Temple and Lehmann bounds for an algebraically screened charge in the s wave

In the continuum in three dimensions, H = −½∇² + V(r) in atomic units, with V(r) = −1/(r(1 + 0.2r)³). Bound the lowest level E with ℓ = 0, using N-term polynomials in r times r e^(−0.8r) or in r² times r e^(−0.175r²) as reduced radial functions. Errors are relative to the binding energy.

Bounds are rounded outwards (lower ones down, upper ones up). Errors and the gap come from the printed numbers.

Temple's bound, E ≥ ⟨H⟩ − σ²/(ρ − ⟨H⟩) with σ² = ⟨H²⟩ − ⟨H⟩², follows from (H − E)(H − ρ) ≥ 0. It needs a ρ above ⟨H⟩ and no higher than the rest of this sector's spectrum. Bargmann's limit on the number of levels, ∫ r max(−V, 0) dr/0.5 ≈ 5.000, doesn't exclude a second one, but a validated node count does, so ρ = 0. For reference, node counting gives −0.133720218 < E < −0.133720217. The tables give the N-term Ritz upper bound, that state's variance and Temple bound, and Lehmann's lower bound. Brackets give errors from the middle of the node count's interval.

For u = r e^(−0.8r), Hu/u = 0.8/r − 0.32 − 1/(r(1 + 0.2r)³). ⟨1/r⟩ = 4/5 = 0.8 and ⟨1/(r(1 + 0.2r)³)⟩ ≈ 0.451299, so ⟨H⟩ ≈ −0.131299. The square is 0.64/r² − 0.512/r + 0.1024 − 1.6/(r²(1 + 0.2r)³) + 0.64/(r(1 + 0.2r)³) + 1/(r²(1 + 0.2r)⁶), so ⟨H²⟩ ≈ 0.81920 − 0.40960 + 0.10240 − 1.52287 + 0.28883 + 0.75271 ≈ 0.03067 and σ² ≈ 0.01343. Temple subtracts 0.01343/0.1313 ≈ 0.1023.
With u normalized and ru added, the matrices of 1, H and H² are S ≈ [[1, 1.875], [1.875, 4.6875]], H ≈ [[−0.131299, −0.235795], [−0.235795, −0.141644]] and G ≈ [[0.0306704, 0.111842], [0.111842, 0.618975]]. From the unrounded entries, Ritz's equation is λ² − 0.108479λ − 0.0315747 ≈ 0. Lehmann's bound, the best Temple bound in the span, is the root below ρ of det(G − ρH − λ(H − ρS)), here λ² − 0.888377λ − 0.175006 ≈ 0.
N | Ritz | its σ² | its Temple bound | Lehmann
1 | −0.1312 (1.9%) | 0.0134 | −0.234 (75%) | −0.234 (75%)
2 | −0.1315 (1.7%) | 0.0109 | −0.215 (61%) | −0.166 (24%)
3 | −0.13360 (0.090%) | 0.00152 | −0.145 (8.4%) | −0.1364 (2.0%)
4 | −0.133680 (0.030%) | 0.000539 | −0.1378 (3.1%) | −0.13438 (0.49%)
6 | −0.1337187 (0.0011%) | 0.0000349 | −0.13398 (0.19%) | −0.133751 (0.023%)
8 | −0.133720134 (0.000062%) | 2.82×10⁻⁶ | −0.133742 (0.016%) | −0.1337223 (0.0016%)
At N = 8 (1.5 s), the Ritz state's innermost 1% of probability carries 89% of σ², and its outermost 1% carries under 1%.

For u = r e^(−0.175r²), Hu/u = 0.525 − 0.06125r² − 1/(r(1 + 0.2r)³). ⟨r²⟩ = 30/7 ≈ 4.285714 and ⟨1/(r(1 + 0.2r)³)⟩ ≈ 0.3298202, so ⟨H⟩ ≈ −0.0673202. The square is 0.275625 − 0.0643125r² + 0.0037515625r⁴ − 1.05/(r(1 + 0.2r)³) + 0.1225r/(1 + 0.2r)³ + 1/(r²(1 + 0.2r)⁶), so ⟨H²⟩ ≈ 0.2756 − 0.2756 + 0.1148 − 0.3463 + 0.0826 + 0.3139 ≈ 0.1650 and σ² ≈ 0.1605. Temple subtracts 0.1605/0.06732 ≈ 2.384.
Adding r²u gives S ≈ [[1, 4.28571], [4.28571, 30.6122]], H ≈ [[−0.0673202, −0.299572], [−0.299572, 2.83495]] and G ≈ [[0.165029, 0.207183], [0.207183, 3.21433]]. From the unrounded entries, Ritz's equation is λ² − 0.272921λ − 0.0229151 ≈ 0. Lehmann's is λ² + 1.33857λ − 1.73751 ≈ 0.
N | Ritz | its σ² | its Temple bound | Lehmann
1 | −0.067 (50%) | 0.160 | −2.46 (1740%) | −2.46 (1740%)
2 | −0.0673 (50%) | 0.158 | −2.42 (1710%) | −2.15 (1510%)
3 | −0.101 (24%) | 0.160 | −1.69 (1160%) | −1.24 (827%)
4 | −0.102 (24%) | 0.171 | −1.78 (1230%) | −1.18 (782%)
6 | −0.113 (15%) | 0.180 | −1.71 (1180%) | −0.948 (609%)
8 | −0.1187 (11%) | 0.185 | −1.68 (1160%) | −0.833 (523%)
At N = 8 (1.7 s), the Ritz state's innermost 1% of probability carries 82% of σ², and its outermost 1% carries 1%.

With ρ = 0, the tables give at best −0.1337223 ≤ E ≤ −0.133720134, a gap of 0.0016%.